50 particles with the Coulomb repulsion 1/r in a periodic 2D cell

50 identical classical particles lie in a periodic cell of area 50, which is a 60° rhombus. They and their images interact by v(r) = 1/r, in a uniform neutralizing background. Enclose e₀, the least value of the energy per particle e.

Bounds, including those on the frustration, are rounded outwards (lower ones down, upper ones up) after allowing for numerical error, which can move even a round value. Gaps come from the printed bounds.

The edges are 7.598, 7.598, and the wave exp(2πik·x) with indices (n₁ n₂) has k² = q/43.301, where q = n₁² + n₂² − n₁n₂. Take Ewald's split v = s + w with s = erfc(√π r)/r, and let a hat denote the Fourier transform. Then e = b + ½ Σ s(r) + ½ Σ m ŵ(k). The first sum is over a particle's partners and images, averaged over particles, and the second over k ≠ 0, with m = |Σ exp(2πik·x)|²/2500. The constant is b = [−ŝ(0) − w(0)]/2 = −2. Both sums are nonnegative, so e₀ ≥ −2.0001.

A Bravais lattice fits if its reciprocal basis has integer indices with determinant ±50. The best found are:
basis | q | first three r (partners) | ½ Σ s | ½ Σ m ŵ | e, at most
(1 7) (8 6) | 43, 52 | 0.997 (2), 1.096 (2), 1.147 (2) | 0.0215472 | 0.0215472 | −1.956905
(7 5) (3 −5) | 39, 49 | 0.949 (2), 1.064 (2), 1.325 (2) | 0.0263 | 0.0263 | −1.9474
(3 7) (8 2) | 37, 52 | 0.924 (2), 1.096 (2), 1.316 (2) | 0.0285 | 0.0285 | −1.9430
(1 6) (9 4) | 31, 61 | 0.846 (2), 1.187 (2), 1.393 (2) | 0.04302 | 0.04302 | −1.9139
The best of 304 numerical descents is lower by 0.000941. A particle's nearest partners average 0.12 at 0.93, 0.24 at 0.97, 4.92 at 1.02–1.12, 0.48 at 1.14–1.15 and 0.24 at 1.23–1.24, and its verified energy gives e₀ ≤ −1.957846.

Following Delsarte and Yudin, move a function g(x) = Σ g_k cos(2πk·x)/50 from the first sum to the second. Both stay nonnegative if g lies below s summed over images and g_k ≥ −ŵ(k), and the bound rises by [g₀ − g(0)]/2. Linear programs find g, and Taylor bounds on boxes prove the inequality. Gaps are relative to the 0.0422 between b and the upper bound. Unused waves have g_k = 0, so their ½ Σ m ŵ is dropped, which is listed for the best trial on the same scale. The relaxed (dual) optimum can give an unused wave an impossible m ≤ −0.002, and the first with k² < 5.5 is named.
q up to | waves | lower bound | gap | dropped | violated | seconds
13 | 54 | −1.9959 | 90% | 49% | m(4 4) = −0.37 | 0.2
28 | 108 | −1.9847 | 64% | 49% | m(6 5) = −0.29 | 0.2
48 | 168 | −1.9808 | 54% | 44% | m(7 7) = −0.059 | 0.2
97 | 360 | −1.96085 | 7.1% | under 0.1% | m(10 10) = −0.012 | 0.2
144 | 516 | −1.96043 | 6.1% | under 0.1% | m(14 8) = −0.0050 | 0.7
217 | 792 | −1.960424 | 6.1% | under 0.1% | m(16 14) = −0.046 | 0.4
So −1.960424 ≤ e₀ ≤ −1.957846.

Some waves of the best certificate, with m averaged over those related by symmetry (uncertified; 0 means zero within the solvers' tolerance):
indices | number | q | k | ŵ | ŵ + g_k | m, relaxed | m, trial
(1 1) | 6 | 1 | 0.152 | 4.63 | 4.67 | 0 | 3×10⁻⁷
(2 1) | 6 | 3 | 0.263 | 1.94 | 1.96 | 0 | 3×10⁻⁶
(2 2) | 6 | 4 | 0.304 | 1.47 | 1.49 | 0 | 1×10⁻⁶
(5 3) | 12 | 19 | 0.662 | 0.146 | 0.126 | 0 | 0.00027
(5 5) | 6 | 25 | 0.760 | 0.0748 | 0.0527 | 0 | 3×10⁻⁶
(6 3) | 6 | 27 | 0.790 | 0.0605 | 0.0388 | 0 | 6×10⁻⁵
(6 4) | 12 | 28 | 0.804 | 0.0545 | 0.0333 | 0 | 0.00035
(6 5) | 12 | 31 | 0.846 | 0.0401 | 0.0203 | 0 | 7×10⁻⁵
(6 6) | 6 | 36 | 0.912 | 0.0244 | 0.00795 | 0 | 0.0025
(7 4) | 12 | 37 | 0.924 | 0.0222 | 0.00652 | 0 | 0.00094
(7 5) | 12 | 39 | 0.949 | 0.0183 | 0.0040 | 0 | 0.0039
(7 6) | 12 | 43 | 0.997 | 0.0125 | 0.0013 | 0 | 0.012
(8 4) | 6 | 48 | 1.053 | 0.00789 | 0 | 0.0048 | 0.0089
(7 7) | 6 | 49 | 1.064 | 0.00721 | 0 | 0.30 | 0.012
(8 5) | 12 | 49 | 1.064 | 0.00721 | 0 | 0.17 | 0.40
(8 6) | 12 | 52 | 1.096 | 0.00549 | 0 | 0.18 | 0.011
(8 7) | 12 | 57 | 1.147 | 0.00351 | 0.00035 | 0 | 0.0058
(9 5) | 12 | 61 | 1.187 | 0.00247 | 0.00082 | 0 | 0.017
(9 6) | 12 | 63 | 1.206 | 0.00207 | 0.00098 | 0 | 0.017
(8 8) | 6 | 64 | 1.216 | 0.00190 | 0.0011 | 0 | 0.0039
(9 7) | 12 | 67 | 1.244 | 0.00146 | 0.0014 | 0 | 0.0068
Over all waves, and from unrounded values, the trial's ½ Σ (ŵ + g_k) m is 55% of the gap, with 8% from (5 3), and its pairs' s − g is the rest.

The infinite triangular crystal has e = −1.9605158. This cell provably frustrates it, by between 9.1×10⁻⁵ and 0.0027 per particle.